The second D level of three bosons on a centre of charge 6, by projecting the repulsion

Three identical spinless bosons of unit mass and charge −1 move around a fixed charge Z = 6. In the continuum and in atomic units, H = Σᵢ(pᵢ²/2 − 6/rᵢ) + Σᵢ<ⱼ 1/rᵢⱼ. The sector D has L = 2 and even parity, with multiplets at E₁ ≤ E₂ ≤ …. Enclose E₂.

Bounds and ranges are rounded outwards (lower ends down, upper ends up), with the blocks' levels rounded down. The shares kept and each step's gap come from the printed numbers.

Without repulsion the orbitals lie at −18/n², and D begins with 1s²3d at −38; 1s²4d at −37.125; 1s²5d at −36.72. So E₂ ≥ −37.125. As Z → ∞ the second level becomes 1s²4d. The hydrogenic Slater integrals of 1s²4d, in units of Z, are F⁰ = 5/8 for 1s²; F⁰ = 121973/1953125, G² = 32192/48828125 for 1s4d.

For a projector P on pair functions, Cauchy–Schwarz gives 1/r₁₂ ≥ P(P r₁₂ P)⁻¹P (Bazley). With a single function this replaces ⟨1/r₁₂⟩ by 1/⟨r₁₂⟩. At Z = 6 the three pairs of 1s²4d D are:
pair | number | ⟨1/r₁₂⟩ | ⟨r₁₂⟩ | share kept
1s² S | 1 | F⁰ = 3.750 | 0.3646 | 73%
1s4d D | 2 | F⁰ + G²/5 = 0.3755 | 3.510 | 76%
Summed over pairs, that keeps 3.31 of a repulsion of 4.50.

Let P cover all pairs from 1s, 3d–4d, so that a boson outside this set feels no repulsion. Lower all omitted orbitals of each l to the first of them, written for instance ≥5d (Fox). This comparison Hamiltonian splits into blocks. The inner block, with all three in the set, has 13 states, starting at −34.162 and −33.688. The others have infinitely degenerate levels. Here are the lowest few, one for each symmetry of the core, which is named by its largest component:
1s² S + ≥5d: −33.258 − 18/25 ≥ −33.978
1s + ≥2p, ≥2p: −18.000 − 18/4 − 18/4 ≥ −27.000
The first undercuts −33.688, so E₂ ≥ −33.978.

Next we add hydrogenic shells or compact orbitals r^(l+j) exp(−12r), j = 0, 1, …, whose one-boson levels are also replaced by lower bounds. Compact (1,1) means one s and one p in all. At each step E₂ lies above the lesser of the two block columns, and below full CI in the same orbitals, all verified in interval arithmetic. Gaps are relative to 4.222, the best CI energy's rise above −37.125, and times leave out the integrals and the other moves.
step | added | states | inner block's second level | lowest other block | CI | gap | seconds | other moves tried, and their gaps
1 | 1s, 3d–4d | 13 | −33.688 | S + ≥5d at −33.978 | −32.408 | 37% | 0.04 | –
2 | compact (1,1) | 26 | −33.138 | S + ≥5d at −33.428 | −32.473 | 23% | 0.01 | 5d–6d: 24%
3 | 5d–6d | 102 | −33.215 | S + ≥7d at −33.076 | −32.810 | 9.6% | 0.02 | compact (2,2,1): 17%
4 | compact (2,2,1) | 234 | −33.042 | S + ≥7d at −32.902 | −32.875 | 4.0% | 0.06 | 7d: 9.6%
5 | compact (3,3,2,1) | 542 | −32.992 | S + ≥7d at −32.853 | −32.895 | 2.3% | 0.07 | 7d: 3.9%; 4f: 4.0%
6 | compact (5,4,3,2) | 1176 | −32.971 | S + ≥7d at −32.833 | −32.901 | 1.7% | 0.1 | 7d: 2.3%; 4f: 2.3%
7 | compact (7,6,5,4,3) | 4597 | −32.951 | S + ≥7d at −32.815 | −32.903 | 1.1% | 0.2 | 7d: 1.7%; 4f: 1.7%
8 | 7d | 5254 | −32.951 | S + ≥8d at −32.729 | −32.903 | 1.1% | 0.3 | 4f: 1.1%
Step 3 moves the limiting block's ≥5d to ≥7d, worth 18(1/25 − 1/49) = 0.353, and the bound, now set by the inner block, gains 0.213. Thus −32.951 ≤ E₂ ≤ −32.903, from step 8.

These diagnostics are uncertified, and use unrounded values. The last CI state's repulsion of 3.93 comes mainly from the pair symmetries below. The fourth column is the share that the projection misses in each step's own CI state. The last is how far the second inner level, whichever state that then is, falls if this symmetry's repulsion is dropped.
symmetry | pairs | repulsion | missed at steps 1–8 | fall
S | 1.00 | 3.44 | 27%, 6.5%, 6.5%, 3.0%, 2.1%, 1.7%, 1.2%, 1.2% | 3.55
D | 2.00 | 0.492 | 23%, 23%, 1.7%, 1.5%, 1.2%, 0.87%, 0.45%, 0.43% | 0.620
In all 0.042 is missed, 95% of it in S pairs, against a last gap of 0.048. Traces aside, the CI state (in brackets, the inner block's) has 1.999 (1.999) s and 1.000 (1.000) d bosons, and in unscreened orbitals it includes 53% (48%) 1s²5d, 37% (42%) 1s²4d and 9.5% (9.6%) 1s²3d.

The D continuum starts at the lowest S level of two bosons, which a separate calculation puts in [−32.407, −32.406]. So E₂ is bound by 0.496 to 0.545. Step 8's other eigenvalues put E₁ in [−33.344, −33.292]. With the inner block's next level in place of its second, the lower bound on E₃ first clears −32.903 at step 4, with −32.902, and reaches −32.769 at step 8, which proves E₃ − E₂ ≥ 0.134.

Beyond first order, Δ = E₂ + (33/32)Z² − 0.75016Z lies in [−0.327, −0.278]. Projection and CI at other charges give:
Z = 4 (1s, 3d–7d, 4f + 25 compact): E₂ in [−13.805, −13.779], Δ in [−0.306, −0.279]
Z = 10 (1s, 3d–8d + 25 compact): E₂ in [−96.001, −95.894], Δ in [−0.378, −0.270]